First stop band for sound in a laminate of five layers

Longitudinal waves cross an infinite laminate of period 1, obeying −(p u′)′ = λ w u with λ = (2πν)². Its layers have thicknesses d = 0.25, 0.2, 0.3, 0.2 and 0.05, moduli p = 5, 20, 20, 4 and 1, and densities w = 8, 12, 3, 1 and 12. Bound the frequencies ν₁ and ν₂ at the edges of the first gap.

Bounds are rounded outwards (lower ones down, upper ones up). Percentages come from the printed numbers, and those after “at least” are rounded down.

The edges are the two lowest antiperiodic eigenvalues λⱼ = 1/xⱼ, and by Hadamard's theorem the period's transfer matrix has (2 + tr T)/4 = Π(1 − λxⱼ). A layer with r = d/p, m = wd and φ² = λrm multiplies (u, pu′) by [[cos φ, r sin φ/φ], [−λm sin φ/φ, cos φ]]. The running product T is a power series with exact rational coefficients, shown here cut short and rounded:

through layer | r | m | T₁₁ | T₁₂ | T₂₁ | T₂₂
1 | 0.05 | 2 | 1 − 0.05λ + 0.00041667λ² | 0.05 − 0.00083333λ | −2λ + 0.033333λ² | 1 − 0.05λ + 0.00041667λ²
2 | 0.01 | 2.4 | 1 − 0.082λ + 0.001454λ² | 0.06 − 0.0019733λ | −4.4λ + 0.18693λ² | 1 − 0.182λ + 0.0035207λ²
3 | 0.015 | 0.9 | 1 − 0.15475λ + 0.0049676λ² | 0.075 − 0.0051421λ | −5.3λ + 0.29246λ² | 1 − 0.24275λ + 0.0066543λ²
4 | 0.05 | 0.2 | 1 − 0.42475λ + 0.020810λ² | 0.125 − 0.017738λ | −5.5λ + 0.35024λ² | 1 − 0.26275λ + 0.0089256λ²
5 | 0.05 | 0.6 | 1 − 0.71475λ + 0.046106λ² | 0.175 − 0.033000λ | −6.1λ + 0.69059λ² | 1 − 0.35275λ + 0.023922λ²

The full, unrounded product has
(2 + tr T)/4 ≈ 1 − 0.266875 λ + 0.0175070 λ² − 0.000438113 λ³ + 5.82021×10⁻⁶ λ⁴ − 4.79996×10⁻⁸ λ⁵ + …

The xⱼ are the Green's operator's eigenvalues, all positive, and Newton's identities give its traces sₙ = Σ xⱼⁿ:
s₁ = Σr Σm/4 = 0.175×6.1/4 = 0.266875
s₂ ≈ 0.266875 s₁ − 0.0175070 × 2 ≈ 0.0362083
s₃ ≈ 0.266875 s₂ − 0.0175070 s₁ + 0.000438113 × 3 ≈ 0.00630525
s₄ ≈ 0.266875 s₃ − 0.0175070 s₂ + 0.000438113 s₁ − 5.82021×10⁻⁶ × 4 ≈ 0.00114246
s₅ ≈ 0.266875 s₄ − 0.0175070 s₃ + 0.000438113 s₂ − 5.82021×10⁻⁶ s₁ + 4.79996×10⁻⁸ × 5 ≈ 0.000209058

Since x₁ ≤ s₁, ν₁ ≥ 0.308 (Lyapunov, Krein). The ratio sₙ/sₙ₋₁ bounds x₁ from below, being a weighted mean of the xⱼ. Likewise the roots of (s₃ − xs₂)(s₅ − xs₄) = (s₄ − xs₃)² are Ritz values, and bound x₁ and x₂ from below. From these s₂ to s₅, x² − 0.22737x + 0.0080405 ≈ 0, so x₁ ≥ 0.18356 and x₂ ≥ 0.0438. Each leaves less of s₅ for the other: x₁⁵ + x₂⁵ ≤ s₅, with x₂ ≤ x₁, gives x₁ ≤ 0.18365 and x₂ ≤ 0.0581. The exact traces confirm all four. Without rounding, in terms of ν = 1/(2π√x), and ending at other traces, against a true gap of about 0.35353 (uncertified, from the roots of 2 + tr T):

last trace | ν₁ | ν₂ | share of the gap proved
1 | ≥ 0.308 | ≥ 0.435 | none
2 | [0.364, 0.433] | ≥ 0.435 | 0.566%
3 | [0.370, 0.382] | ≥ 0.501 | 33.7%
4 | [0.3711, 0.3728] | [0.568, 1.033] | 55.2%
5 | [0.371387, 0.371474] | [0.661, 0.761] | 81.9%
6 | [0.3714042, 0.3714082] | [0.709, 0.731] | 95.5%
7 | [0.3714050, 0.3714053] | [0.7219, 0.7259] | 99.1%
8 | [0.3714051, 0.3714052] | [0.72440, 0.72511] | 99.8%
9 | [0.3714051, 0.3714052] | [0.72484, 0.72497] | 99.97%

Nine traces take 16 ms and forbid 0.3714052 < ν < 0.72484, a band 64% as wide as its central frequency. By their upper bounds, the two edges supply at least 68% and 18% of s₁, and 98% and 1.7% of s₃. The travel time is Σ√(rm) ≈ 0.316 + 0.155 + 0.116 + 0.100 + 0.173, so Bragg's condition gives ν ≈ 0.581, inside the gap.